Temple's inequality by Wick ordering in two dimensions

(a) A particle in two dimensions has H = −∇² + V with V = 2x⁴ + y⁴/4 + xy²/10 + x² + 4y² (ħ²/2m = 1). E₀ is its lowest energy. Enclose E₀ from the mean and variance of H in a Gaussian.
(b) As in (a), with V = 2x⁴ + y⁴ + xy²/10 + x² + 4y².
(c) As in (a), with V = 2x⁴ + 2y⁴ + xy²/10 + x² + 4y².

Bounds are rounded outwards (lower ones down, upper ones up), and energy variances are rounded up. Gaps and percentages come from the rounded numbers as printed.

(a) The ground state is unchanged by every reversal of coordinates that keeps V; let E₁ be the next such level. With V₀ = 4x² + 4y²,
  V − V₀ = 2(x² − 5/6)² + (1/4)(y² + x/5)² + 97x²/300 − 25/18
V₀'s first such excited state is the one that grows as x times its Gaussian, at 2 + 2 + 4 = 8, so E₁ ≥ 8 − 25/18 > 33/5 = ρ. If E₁ ≥ ρ, then (H − E₀)(H − ρ) ≥ 0, so a state of mean energy η < ρ and variance σ² gives Temple's bounds η − σ²/(ρ − η) ≤ E₀ ≤ η.

If a Gaussian φ² gives x the variance α, the Wick powers :x²: = x² − α, :x³: = x³ − 3αx and :x⁴: = x⁴ − 6αx² + 3α² are orthogonal, with ⟨(:xⁿ:)²⟩ = n!αⁿ. Mixed powers are their products. In them, the constant term of Hφ/φ is η and the rest gives σ².

Take φ = e^(−x² − y²), with variances (1/4, 1/4). Then
  Hφ/φ = 2x⁴ + y⁴/4 + xy²/10 − 3x² + 4
    = 2:x⁴: + (1/4):y⁴: + (1/10):xy²: + (3/8):y²: + (1/40):x: + 235/64
  σ² = 2²(3/32) + (1/4)²(3/32) + (1/10)²(1/32) + (3/8)²(1/8) + (1/40)²(1/4) ≤ 0.399
with 94% of that from :x⁴:. So η = 235/64 and E₀ ≥ 235/64 − 0.399/(33/5 − 235/64) > 3.535.

So 3.535 ≤ E₀ ≤ 3.672, a gap of 3.8% of the zero-point energy. Numerically (uncertified) E₀ ≈ 3.6521. On the same scale the lower bound misses it by 3.2%, and the upper by 0.54%.

(b) With V₀ = 4x² + 4y²,
  V − V₀ = 2(x² − 13/16)² + (y² + x/20)² + 99x²/400 − 169/128
V₀'s first such excited state is the one that grows as x times its Gaussian, at 2 + 2 + 4 = 8, so E₁ ≥ 8 − 169/128 > 33/5 = ρ.

Take φ = e^(−x² − y²), with variances (1/4, 1/4). Then
  Hφ/φ = 2x⁴ + y⁴ + xy²/10 − 3x² + 4
    = 2:x⁴: + :y⁴: + (1/10):xy²: + (3/2):y²: + (1/40):x: + 61/16
  σ² = 2²(3/32) + (3/32) + (1/10)²(1/32) + (3/2)²(1/8) + (1/40)²(1/4) ≤ 0.751
with 50% of that from :x⁴:. So η = 61/16 and E₀ ≥ 61/16 − 0.751/(33/5 − 61/16) > 3.543.

Take φ = e^(−x² − 9y²/8), with variances (1/4, 2/9). Then
  Hφ/φ = 2x⁴ + y⁴ + xy²/10 − 3x² − 17y²/16 + 17/4
    = 2:x⁴: + :y⁴: + (1/10):xy²: + (13/48):y²: + (1/45):x: + 409/108
  σ² = 2²(3/32) + (128/2187) + (1/10)²(2/81) + (13/48)²(8/81) + (1/45)²(1/4) ≤ 0.442
with 85% of that from :x⁴:. So η = 409/108 and E₀ ≥ 409/108 − 0.442/(33/5 − 409/108) > 3.629.

So 3.629 ≤ E₀ ≤ 3.788, a gap of 4.2% of the zero-point energy. Numerically (uncertified) E₀ ≈ 3.7663. On the same scale the lower bounds 3.543 and 3.629 miss it by 5.9% and 3.6%, and the upper bounds 3.813 and 3.788 by 1.2% and 0.58%.

(c) With V₀ = 4x² + 4y²,
  V − V₀ = 2(x² − 13/16)² + 2(y² + x/40)² + 199x²/800 − 169/128
V₀'s first such excited state is the one that grows as x times its Gaussian, at 2 + 2 + 4 = 8, so E₁ ≥ 8 − 169/128 > 33/5 = ρ.

Take φ = e^(−x² − 3y²/2), with variances (1/4, 1/6). Then
  Hφ/φ = 2x⁴ + 2y⁴ + xy²/10 − 3x² − 5y² + 5
    = 2:x⁴: + 2:y⁴: + (1/10):xy²: − 3:y²: + (1/60):x: + 95/24
  σ² = 2²(3/32) + 2²(1/54) + (1/10)²(1/72) + 3²(1/18) + (1/60)²(1/4) ≤ 0.95
with 53% of that from :y²:. So η = 95/24 and E₀ ≥ 95/24 − 0.95/(33/5 − 95/24) = 27379/7608 > 3.598.

Take φ = e^(−x² − 5y²/4), with variances (1/4, 1/5). Then
  Hφ/φ = 2x⁴ + 2y⁴ + xy²/10 − 3x² − 9y²/4 + 9/2
    = 2:x⁴: + 2:y⁴: + (1/10):xy²: + (3/20):y²: + (1/50):x: + 783/200
  σ² = 2²(3/32) + 2²(24/625) + (1/10)²(1/50) + (3/20)²(2/25) + (1/50)²(1/4) ≤ 0.531
with 71% of that from :x⁴:. So η = 783/200 and E₀ ≥ 783/200 − 0.531/(33/5 − 783/200) > 3.717.

So 3.717 ≤ E₀ ≤ 3.915, a gap of 5.1% of the zero-point energy. Numerically (uncertified) E₀ ≈ 3.8913. On the same scale the lower bounds 3.598 and 3.717 miss it by 7.5% and 4.5%, and the upper bounds 3.959 and 3.915 by 1.7% and 0.61%.